BH₃⁷⁺ as a regular tetrahedron: a lower bound from the local energy, built term by term

An electron moves around these fixed nuclei, with positions (x, y, z) in bohr:
  1: charge 5 at (0.006, 0, 0.004)
  2: charge 1 at (−0.194, 0.2, −0.278)
  3: charge 1 at (−0.194, −0.2, −0.278)
  4: charge 1 at (−0.394, 0, 0.004)
E is the ground-state energy. In atomic units, without the constant repulsion between the nuclei, H = −∇²/2 + V, where V is the sum over the nuclei of −(charge)/(distance from the nucleus). Write Δ for ∇².
A variational calculation with many Gaussians gives E ≈ −19.987 (computed). The task is to prove a lower bound without a basis set.

Terms that are alike share a coefficient, and are written as sums:
  Σ is over all the nuclei
  Σ_A is over nucleus 1
  Σ_B is over nuclei 2, 3 and 4
  Σ_K is over the pairs (1, 2), (1, 3) and (1, 4), 0.40 apart
  Σ_L is over the pairs (2, 3), (2, 4) and (3, 4), 0.40 apart
  Σ_T is over the triples (1, 2, 3), (1, 2, 4) and (1, 3, 4)
  Σ_U is over the triple (2, 3, 4)
Inside a sum, a, b and d are the electron's distances from the first, second and third nucleus. So |∇a| = 1 and Δa = 2/a, and c = ∇a·∇b is the cosine of the angle between the directions to the two nuclei. Also r² = x² + y² + z².

The local energy of φ = exp(−S) is
  W = Hφ/φ = V + ΔS/2 − |∇S|²/2.
For any state ψ, integration by parts gives ⟨ψ|H − W|ψ⟩ = ∫|∇ψ − ψ∇φ/φ|²/2 ≥ 0, so E ≥ inf W (Barta's inequality). Here S must be finite inside the region. It may have cusps, but no kink across a surface, which would add a delta function to W. W is concave in the coefficients of S, so optimizing them is a convex problem with one constraint for each configuration, and only a few constraints are active. Adding a multiple of f to S changes W at the rate Δf/2 − ∇S·∇f. It can raise the best bound by at most its coefficient times the sum of these rates, weighted by the active constraints' Lagrange multipliers. Limits are for ε → 0⁺. Where W diverges, the constraint is that its leading coefficient is not negative, and the rates are those of that coefficient. The rates use the printed coefficients. Multipliers and optimized values are only computed. The multipliers add up to 1, apart from those where W diverges, and negligible ones are left out. “Proved” means that W ≥ the bound was verified for all configurations by interval arithmetic on boxes, with 1/r as a coordinate far away, and with each pole bounded through its coefficient. Proved bounds are rounded down, and the gaps and their percentages come from the bounds and E as printed.

Start with S = α Σ_A(a) + β Σ_B(a), a product of orbitals on all the nuclei. W's poles at the nuclei must not be negative, so α ≥ 5 and β ≥ 1. But far away all the ∇a are parallel, so |∇S|² tends to at least 64, and the best bound is only −32. S needs each cusp only near its own nucleus.

Each new term comes from a scan of simple ones, with additive constants sized from the variational calculation. Every candidate in turn is added, with all the coefficients roughly optimized, and one is picked by how close its bound comes to the computed E, with a penalty for a long formula. The other candidates shown are sampled afterwards, favouring those that gain, but leaving out any that beat it or nearly tie. Pairs of the candidates shown are tried too, though some may be skipped. A pair is kept only if it looks clearly better than those tried that include the term picked and have no tiny coefficient. The search also tries dropping a term that it added earlier, or changing any additive constant in it. These tries are reported only when they are adopted.

Round 1. About 150 candidates are tried for a term γf, including these:
  f = ln(5 Σ_A(exp(−4a)) + Σ_B(exp(−4a))).
  f = Σ_L((a − b)²), Δf = Σ_L(12 − 4a/b − 4b/a − 4c).
  f = Σ_L(ab/(a + b)), Δf = Σ_L(2a/(b(a + b)) + 2b/(a(a + b)) + 2c/(a + b) − 2a(2 + c)/(a + b)² − 2b(2 + c)/(a + b)² + 4ab(1 + c)/(a + b)³).
  f = ln(10 Σ_A(exp(−2.5a)) + Σ_B(exp(−2.5a))).
  f = ln(0.03 Σ_A(exp(−2.5a)) + Σ_B(exp(−2.5a))).
With all the coefficients optimized again:
  f | best γ | bound
  ln(5 Σ_A(exp(−4a)) + Σ_B(exp(−4a))) | −0.73 | −20.54
  Σ_L((a − b)²) | −0.34 | −24.57
  Σ_L(ab/(a + b)) | 0.77 | −24.86
  ln(10 Σ_A(exp(−2.5a)) + Σ_B(exp(−2.5a))) | −2.1 | −20.34
  ln(0.03 Σ_A(exp(−2.5a)) + Σ_B(exp(−2.5a))) | −0.91 | −24.25
Keep ln(10 Σ_A(exp(−2.5a)) + Σ_B(exp(−2.5a))), so that S = α Σ_A(a) + β Σ_B(a) + γ ln(10 Σ_A(exp(−2.5a)) + Σ_B(exp(−2.5a))).
With γ = −2.12, β = 0.06 and α = 0.35, E ≥ −20.36 is proved, which leaves a gap of 0.37 to the computed E.
At the optimum, the active constraints are:
  (1) (0.13, 0.002, −0.119), 0.17 from nucleus 1: multiplier 0.7
  (2) (−0.3, 0, −0.22), 0.23 from nuclei 2 and 3: multiplier 0.24
  (3) (0.11, 0, 0.07), 0.12 from nucleus 1: multiplier 0.06

Round 2. About 140 candidates are tried for a term δf, including these:
  f = Σ_K(1/(a² + b²)), Δf = Σ_K(−12/(a² + b²)² + 8a²/(a² + b²)³ + 8b²/(a² + b²)³ + 16abc/(a² + b²)³).
  f = Σ_B(√(0.2 + a²)), Δf = Σ_B(3/√(0.2 + a²) − a²/((0.2 + a²)√(0.2 + a²))).
  f = Σ_B(√(0.05 + a²)), Δf = Σ_B(3/√(0.05 + a²) − a²/((0.05 + a²)√(0.05 + a²))).
  f = Σ_K(1/(a + b)), Δf = Σ_K(−2/(a(a + b)²) − 2/(b(a + b)²) + 4(1 + c)/(a + b)³).
With all the coefficients optimized again:
  f | rates at (1), (2), (3) | weighted sum | best δ | bound
  Σ_K(1/(a² + b²)) | 190, 200, 260 | 200 | 0.00039 | −20.28
  Σ_B(√(0.2 + a²)) | −0.67, 6.8, −6.1 | 0.80 | 0.10 | −20.31
  Σ_B(√(0.05 + a²)) | −1.6, 9.2, −8.1 | 0.60 | 0.039 | −20.34
  Σ_K(1/(a + b)) | 37, 20, 51 | 34 | 0.0079 | −20.13
Keep Σ_K(1/(a + b)), so that S = α Σ_A(a) + β Σ_B(a) + γ ln(10 Σ_A(exp(−2.5a)) + Σ_B(exp(−2.5a))) + δ Σ_K(1/(a + b)).
With δ = 0.008, γ = −2.13, β = 0.082 and α = 0.36, E ≥ −20.135 is proved, which leaves a gap of 0.15.
At the optimum, the active constraints are:
  (1) (0.19, 0, −0.05), 0.19 from nucleus 1: multiplier 0.57
  (2) (−0.1, 0, −0.07), 0.13 from nucleus 1: multiplier 0.26
  (3) (−0.24, 0.27, −0.36), 0.12 from nucleus 2: multiplier 0.17

Round 3. About 130 candidates are tried for a term ηf, including these:
  f = ln(Σ(1/(0.1 + a))), for which, with m for the sum, ∇m = Σ((−1/(0.1 + a)²)∇a), Δm = Σ(2/(0.1 + a)³ − 2/(a(0.1 + a)²)) and Δf = Δm/m − |∇m|²/m².
  f = Σ_A(1/(0.02 + a²)), Δf = Σ_A(8a²/(0.02 + a²)³ − 6/(0.02 + a²)²).
  f = ln(30 Σ_A(exp(−10a)) + Σ_B(exp(−10a))).
  f = Σ_A(a²/(1 + a)), Δf = Σ_A(6/(1 + a) − 6a/(1 + a)² + 2a²/(1 + a)³).
  f = Σ_U(ln(a + b + d)).
  f = Σ_T(ln(a² + b² + d²)).
  f = ln(Σ(1/(1 + a))), for which, with m for the sum, ∇m = Σ((−1/(1 + a)²)∇a), Δm = Σ(2/(1 + a)³ − 2/(a(1 + a)²)) and Δf = Δm/m − |∇m|²/m².
The rates are left out, because not all their weighted sums are reliable.
With all the coefficients optimized again:
  f | best η | bound
  ln(Σ(1/(0.1 + a))) | 0.0018 | −20.128
  Σ_A(1/(0.02 + a²)) | 0.000053 | −20.125
  ln(30 Σ_A(exp(−10a)) + Σ_B(exp(−10a))) | −0.0041 | −20.115
  Σ_A(a²/(1 + a)) | 0.055 | −20.123
  Σ_U(ln(a + b + d)) | no gain (meaning under about 1% of what is left to gain)
  Σ_T(ln(a² + b² + d²)) | 0.00073 | −20.129
  ln(Σ(1/(1 + a))) | 0.58 | −20.103
Keep ln(Σ(1/(1 + a))), so that S = α Σ_A(a) + β Σ_B(a) + γ ln(10 Σ_A(exp(−2.5a)) + Σ_B(exp(−2.5a))) + δ Σ_K(1/(a + b)) + η ln(Σ(1/(1 + a))).
With η = 0.58, δ = 0.006, γ = −2.32, β = 0.154 and α = 0.079, E ≥ −20.107 is proved, which leaves a gap of 0.12.
At the optimum, the active constraints are:
  (1) (0.164, 0, 0.115), 0.19 from nucleus 1: multiplier 0.597
  (2) (−0.11, 0.09, −0.14), 0.20 from nucleus 2: multiplier 0.4
  (3) (0.8/ε, 0.1/ε, 0.5/ε), far away: multiplier 0.003
  (4) (ε − 0.194, 0.2, −0.278), on nucleus 2: εW → β − 0.461γ − 6.27δ − 0.318η − 1 (to three digits), multiplier 0.47

Round 4. About 120 candidates are tried for a term ζf, including these:
  f = Σ_K(b/(0.3 + a)), Δf = Σ_K(2/(b(0.3 + a)) − 2b/(a(0.3 + a)²) − 2c/(0.3 + a)² + 2b/(0.3 + a)³).
  f = 1/(0.05 + r²), Δf = 8r²/(0.05 + r²)³ − 6/(0.05 + r²)².
  f = Σ_L(ab/(a + b)).
  f = Σ_K(a/(0.3 + b)), Δf = Σ_K(2/(a(0.3 + b)) − 2a/(b(0.3 + b)²) − 2c/(0.3 + b)² + 2a/(0.3 + b)³).
  f = Σ_K(a/(a + b)), Δf = Σ_K(2/(a(a + b)) − 2(2 + c)/(a + b)² − 2a/(b(a + b)²) + 4a(1 + c)/(a + b)³).
  f = Σ_L((a − b)⁴), Δf = Σ_L(8(a − b)³/a − 8(a − b)³/b + 24(1 − c)(a − b)²).
With all the coefficients optimized again:
  f | rates at (1), (2), (3), (4) | weighted sum | best ζ | bound
  Σ_K(b/(0.3 + a)) | −14, 37, 0, 1.4 | 7.1 | 0.00070 | −20.098
  1/(0.05 + r²) | 140, 47, 0, 0 | 100 | 0.00051 | −20.070
  Σ_L(ab/(a + b)) | −5.6, 6.7, −9.5, 2.0 | 0.25 | no gain
  Σ_K(a/(0.3 + b)) | −2.2, 1.4, 0, −4.4 | −2.8 | −0.016 | −20.083
  Σ_K(a/(a + b)) | −3.2, −14, 0, −2.5 | −8.7 | −0.0012 | −20.094
  Σ_L((a − b)⁴) | 0.0000053, 0.36, 0, −0.51 | −0.096 | no gain
Keep 1/(0.05 + r²), so that S = α Σ_A(a) + β Σ_B(a) + γ ln(10 Σ_A(exp(−2.5a)) + Σ_B(exp(−2.5a))) + δ Σ_K(1/(a + b)) + η ln(Σ(1/(1 + a))) + ζ/(0.05 + r²).
With ζ = 0.0005, η = 0.56, δ = 0.0054, γ = −2.303, β = 0.15 and α = 0.128, E ≥ −20.072 is proved, which leaves a gap of 0.085.
At the optimum, the active constraints are:
  (1) (0.15, 0, −0.28), 0.32 from nucleus 1: multiplier 0.561
  (2) (0.11, 0, 0.08), 0.13 from nucleus 1: multiplier 0.23
  (3) (−0.1, 0, −0.07), 0.13 from nucleus 1: multiplier 0.2
  (4) (0.8/ε, 0.1/ε, 0.5/ε), far away: multiplier 0.009
  (5) (ε − 0.194, 0.2, −0.278), on nucleus 2: εW → β − 0.461γ − 6.27δ − 0.318η − 1 (to three digits), multiplier 0.91

Round 5. About 120 candidates are tried for a term κf, including these:
  f = Σ_K(ln(0.2 + (a − b)²)), Δf = Σ_K(4(a − b)/(a(0.2 + (a − b)²)) − 4(a − b)/(b(0.2 + (a − b)²)) + 4(1 − c)/(0.2 + (a − b)²) + 8(a − b)²(c − 1)/(0.2 + (a − b)²)²).
  f = ln(0.2 + r²), Δf = 6/(0.2 + r²) − 4r²/(0.2 + r²)².
  f = ln(Σ(1/(0.1 + a)²)), for which, with m for the sum, ∇m = Σ((−2/(0.1 + a)³)∇a), Δm = Σ(6/(0.1 + a)⁴ − 4/(a(0.1 + a)³)) and Δf = Δm/m − |∇m|²/m².
  f = Σ_T(1/(a + b + d)).
  f = Σ_B(ln(0.1 + a)), Δf = Σ_B(2/(a(0.1 + a)) − 1/(0.1 + a)²).
With all the coefficients optimized again:
  f | rates at (1), (2), (3), (4), (5) | weighted sum | best κ | bound
  Σ_K(ln(0.2 + (a − b)²)) | 12, −34, 42, 0, −2.2 | 5.3 | 0.0051 | −20.051
  ln(0.2 + r²) | −3.5, 5.8, 8.7, 0, 0 | 1.1 | 0.012 | −20.058
  ln(Σ(1/(0.1 + a)²)) | 13, 8.7, 3.2, 0, −18 | −6.4 | −0.00029 | −20.068
  Σ_T(1/(a + b + d)) | 18, 25, −81, 0, −3.1 | −3.2 | −0.0023 | −20.066
  Σ_B(ln(0.1 + a)) | −10, −20, 35, 0, 10 | 5.9 | 0.00095 | −20.065
Keep Σ_K(ln(0.2 + (a − b)²)), so that S = α Σ_A(a) + β Σ_B(a) + γ ln(10 Σ_A(exp(−2.5a)) + Σ_B(exp(−2.5a))) + δ Σ_K(1/(a + b)) + η ln(Σ(1/(1 + a))) + ζ/(0.05 + r²) + κ Σ_K(ln(0.2 + (a − b)²)).
With κ = 0.005, ζ = 0.00045, η = 0.55, δ = 0.0059, γ = −2.364, β = 0.1329 and α = 0.024, E ≥ −20.053 is proved, which leaves a gap of 0.066.
At the optimum, the active constraints are:
  (1) (0.05, 0, −0.37), 0.33 from nuclei 2 and 3: multiplier 0.41
  (2) (0.13, 0, 0.09), 0.15 from nucleus 1: multiplier 0.34
  (3) (−0.13, 0.12, −0.18), 0.14 from nucleus 2: multiplier 0.12
  (4) (−0.07, 0, −0.05), 0.093 from nucleus 1: multiplier 0.12
  (5) (0.8/ε, 0.1/ε, 0.5/ε), far away: multiplier 0.01
  (6) (ε − 0.194, 0.2, −0.278), on nucleus 2: εW → β − 0.461γ − 6.27δ − 0.318η − 2.22κ − 1 (to three digits), multiplier 0.19

Round 6. About 100 candidates are tried for a term νf, including these:
  f = Σ_A(√(0.05 + a²)), Δf = Σ_A(3/√(0.05 + a²) − a²/((0.05 + a²)√(0.05 + a²))).
  f = ln(0.2 + r²).
  f = Σ_B(ln(0.1 + a)).
  f = ln(Σ(1/(0.1 + a)²)).
  f = Σ_K(1/(0.2 + ab)), Δf = Σ_K(−2a/(b(0.2 + ab)²) − 2b/(a(0.2 + ab)²) − 2c/(0.2 + ab)² + 2a²/(0.2 + ab)³ + 2b²/(0.2 + ab)³ + 4abc/(0.2 + ab)³).
With all the coefficients optimized again:
  f | rates at (1), (2), (3), (4), (5), (6) | weighted sum | best ν | bound
  Σ_A(√(0.05 + a²)) | −1.8, 1.8, 0.58, 4.3, −6.3, 0 | 0.40 | 0.025 | −20.044
  ln(0.2 + r²) | −4.8, 4.3, 2.0, 11, 0, 0 | 1.1 | 0.0096 | −20.044
  Σ_B(ln(0.1 + a)) | −8.13, −19.5, 40.7, 34.0, 0, 10.0 | 0.90 | no gain
  ln(Σ(1/(0.1 + a)²)) | 11, 13, −16, −10, 0, −18 | 2.4 | 0.00097 | −20.049
  Σ_K(1/(0.2 + ab)) | 45, 28, −29, −95, 0, −10 | 11 | 0.0013 | −20.040
Keep Σ_K(1/(0.2 + ab)), so that S = α Σ_A(a) + β Σ_B(a) + γ ln(10 Σ_A(exp(−2.5a)) + Σ_B(exp(−2.5a))) + δ Σ_K(1/(a + b)) + η ln(Σ(1/(1 + a))) + ζ/(0.05 + r²) + κ Σ_K(ln(0.2 + (a − b)²)) + ν Σ_K(1/(0.2 + ab)).
With ν = 0.0013, κ = 0.006, ζ = 0.00033, η = 0.5, δ = 0.0062, γ = −2.394, β = 0.1235 and α = −0.034, E ≥ −20.042 is proved, which leaves a gap of 0.055.
At the optimum, the active constraints are:
  (1) (0.07, 0, −0.36), 0.34 from nuclei 2 and 3: multiplier 0.58
  (2) (0.103, 0, 0.072), 0.12 from nucleus 1: multiplier 0.21
  (3) (−0.13, 0.12, −0.17), 0.15 from nucleus 2: multiplier 0.14
  (4) (−0.05, 0, −0.04), 0.071 from nucleus 1: multiplier 0.06
  (5) (0.8/ε, 0.1/ε, 0.5/ε), far away: multiplier 0.01
  (6) (0.006 + ε, 0, 0.004), on nucleus 1: εW → α − 2.25γ − 18.8δ − 0.318η − 6.67κ − 30ν − 5 (to three digits), multiplier 0.29

Round 7. About 100 candidates are tried for a term τf, including these:
  f = Σ_K(b/(0.3 + a)).
  f = Σ_K(1/(a² + b²)).
  f = Σ_L((a − b)²/(a + b)²), Δf = Σ_L(4(a − b)/(a(a + b)²) − 4(a − b)/(b(a + b)²) + 4(1 − c)/(a + b)² − 4(a − b)²/(a(a + b)³) − 4(a − b)²/(b(a + b)³) + 12(1 + c)(a − b)²/(a + b)⁴).
  f = Σ_K(ab/(a + b)), Δf = Σ_K(2a/(b(a + b)) + 2b/(a(a + b)) + 2c/(a + b) − 2a(2 + c)/(a + b)² − 2b(2 + c)/(a + b)² + 4ab(1 + c)/(a + b)³).
  f = Σ_L(1/(a + b)), Δf = Σ_L(−2/(a(a + b)²) − 2/(b(a + b)²) + 4(1 + c)/(a + b)³).
One more from the sample is left out, because its weighted sum of rates is unreliable.
With all the coefficients optimized again:
  f | rates at (1), (2), (3), (4), (5), (6) | weighted sum | best τ | bound
  Σ_K(b/(0.3 + a)) | 4.7, −40, 34, 12, 0, −13 | −4.0 | −0.0062 | −20.029
  Σ_K(1/(a² + b²)) | 200, 260, −580, −930, 0, 0 | 34 | no gain
  Σ_L((a − b)²/(a + b)²) | 2.99, 1.90, −14.5, 8.54, 0, 0 | 0.62 | no gain
  Σ_K(ab/(a + b)) | −3.3, 3.0, 0.95, 14, −9.5, 3.0 | 0.46 | 0.035 | −20.031
  Σ_L(1/(a + b)) | 21, 28, −80, −52, 0, 0 | 3.7 | no gain
Keep Σ_K(b/(0.3 + a)), so that S = α Σ_A(a) + β Σ_B(a) + γ ln(10 Σ_A(exp(−2.5a)) + Σ_B(exp(−2.5a))) + δ Σ_K(1/(a + b)) + η ln(Σ(1/(1 + a))) + ζ/(0.05 + r²) + κ Σ_K(ln(0.2 + (a − b)²)) + ν Σ_K(1/(0.2 + ab)) + τ Σ_K(b/(0.3 + a)).
With τ = −0.006, ν = 0.0048, κ = 0.007, ζ = 0.00017, η = 0.4, δ = 0.0061, γ = −2.416, β = 0.1238 and α = −0.086, E ≥ −20.031 is proved, which leaves a gap of 0.044.

In all, S = −0.086 Σ_A(a) + 0.1238 Σ_B(a) − 2.416 ln(10 Σ_A(exp(−2.5a)) + Σ_B(exp(−2.5a))) + 0.0061 Σ_K(1/(a + b)) + 0.4 ln(Σ(1/(1 + a))) + 0.00017/(0.05 + r²) + 0.007 Σ_K(ln(0.2 + (a − b)²)) + 0.0048 Σ_K(1/(0.2 + ab)) − 0.006 Σ_K(b/(0.3 + a))
gives E ≥ −20.031. The gap is 0.22% of the binding energy, −E.